Kerr modes with frequency doubling on a single bond

The a are boson annihilation operators, with no limit on the numbers n = a†a. Enclose the lowest eigenvalue E₀ of
  (a) H = 2a₁†²a₁² + 2a₂†²a₂² − (3a₁² + 3a₂² + 6a₂†²a₁ + h.c.)
  (b) H = −4a₁†a₁ + a₂†a₂ + 2a₁†²a₁² + 2a₂†²a₂² − (6a₁² + 2a₂†²a₁ + h.c.)
  (c) H = 4a₁†a₁ − 2a₂†a₂ + 2a₁†²a₁² + 2a₂†²a₂² − (12a₁² + 6a₂² + 3a₂†²a₁ + h.c.)
  (d) H = −4a₁†a₁ + 6a₂†a₂ + 3a₁†²a₁² + 2a₂†²a₂² − (12a₁² + 2a₂² + a₂†²a₁ + h.c.)

Bounds are rounded outwards (lower ones down, upper ones up). Percentages come from the rounded numbers as printed.

(a) With |A|² = A†A, put each term that changes the n's into a square:
  (3/2)|4a₁ − a₂²|² = 24a₁†a₁ + (3/2)a₂†²a₂² − (6a₂†²a₁ + h.c.)
  (3/7)|−7 + a₁²|² = 21 + (3/7)a₁†²a₁² − (3a₁² + h.c.)
  (1/2)|−6 + a₂²|² = 18 + (1/2)a₂†²a₂² − (3a₂² + h.c.)
Since a†²a² = n(n − 1), what is left is −39 and a function of each whole number n:
  (11/7)n₁(n₁ − 1) − 24n₁ ≥ −104, at n₁ = 8
  nothing on site 2
The squares are nonnegative, so adding all this gives E₀ ≥ −143.

For an upper bound, take coherent states with α = (2.5, 3), which replace each a and a† by its α. Then ⟨H⟩ = 2·39.0625 + 2·81 − 6·6.25 − 6·9 − 12·22.5 = −121.375.

Hence −143 ≤ E₀ ≤ −121.375, a gap of 18% of the trial energy's depth below the vacuum (at 0). Numerically (uncertified) E₀ ≈ −125.2488, so the lower bound has 82% of the slack.

(b) Take
  2|a₁ − a₂²|² = 2a₁†a₁ + 2a₂†²a₂² − (2a₂†²a₁ + h.c.)
  (1/3)|−9 + 2a₁²|² = 27 + (4/3)a₁†²a₁² − (6a₁² + h.c.)
What is left is −27 and
  (2/3)n₁(n₁ − 1) − 6n₁ ≥ −50/3, at n₁ = 5
  n₂ ≥ 0, at n₂ = 0
So E₀ ≥ −131/3 ≥ −43.6667.

For an upper bound, take coherent states with α = (2.2, 1.4). Then ⟨H⟩ = −4·4.84 + 1.96 + 2·23.4256 + 2·3.8416 − 12·4.84 − 4·4.312 = −38.1936.

Hence −43.6667 ≤ E₀ ≤ −38.1936, a gap of 14% of the trial energy's depth below the vacuum (at 0). Numerically E₀ ≈ −38.9315, so the lower bound has 87% of the slack.

(c) Take
  |3a₁ − a₂²|² = 9a₁†a₁ + a₂†²a₂² − (3a₂†²a₁ + h.c.)
  (12/7)|−7 + a₁²|² = 84 + (12/7)a₁†²a₁² − (12a₁² + h.c.)
  (6/7)|−7 + a₂²|² = 42 + (6/7)a₂†²a₂² − (6a₂² + h.c.)
What is left is −126 and
  (2/7)n₁(n₁ − 1) − 5n₁ ≥ −171/7, at n₁ = 9
  (1/7)n₂(n₂ − 1) − 2n₂ ≥ −8, at n₂ = 7
So E₀ ≥ −1109/7 ≥ −158.4286.

For an upper bound, take coherent states with α = (2.6, 2.8). Then ⟨H⟩ = 4·6.76 − 2·7.84 + 2·45.6976 + 2·61.4656 − 24·6.76 − 12·7.84 − 6·20.384 = −152.9376.

Hence −158.4286 ≤ E₀ ≤ −152.9376, a gap of 3.6% of the trial energy's depth below the vacuum (at 0).

(d) Take
  |a₁ − a₂²|² = a₁†a₁ + a₂†²a₂² − (a₂†²a₁ + h.c.)
  (12/5)|−5 + a₁²|² = 60 + (12/5)a₁†²a₁² − (12a₁² + h.c.)
  |−2 + a₂²|² = 4 + a₂†²a₂² − (2a₂² + h.c.)
What is left is −64 and
  (3/5)n₁(n₁ − 1) − 5n₁ ≥ −13, at n₁ = 5
  6n₂ ≥ 0, at n₂ = 0
So E₀ ≥ −77.

For an upper bound, take coherent states with α = (2.2, 0.8). Then ⟨H⟩ = −4·4.84 + 6·0.64 + 3·23.4256 + 2·0.4096 − 24·4.84 − 4·0.64 − 2·1.408 = −65.96.

Hence −77 ≤ E₀ ≤ −65.96, a gap of 17% of the trial energy's depth below the vacuum (at 0). Numerically E₀ ≈ −67.9380, so the lower bound has 82% of the slack.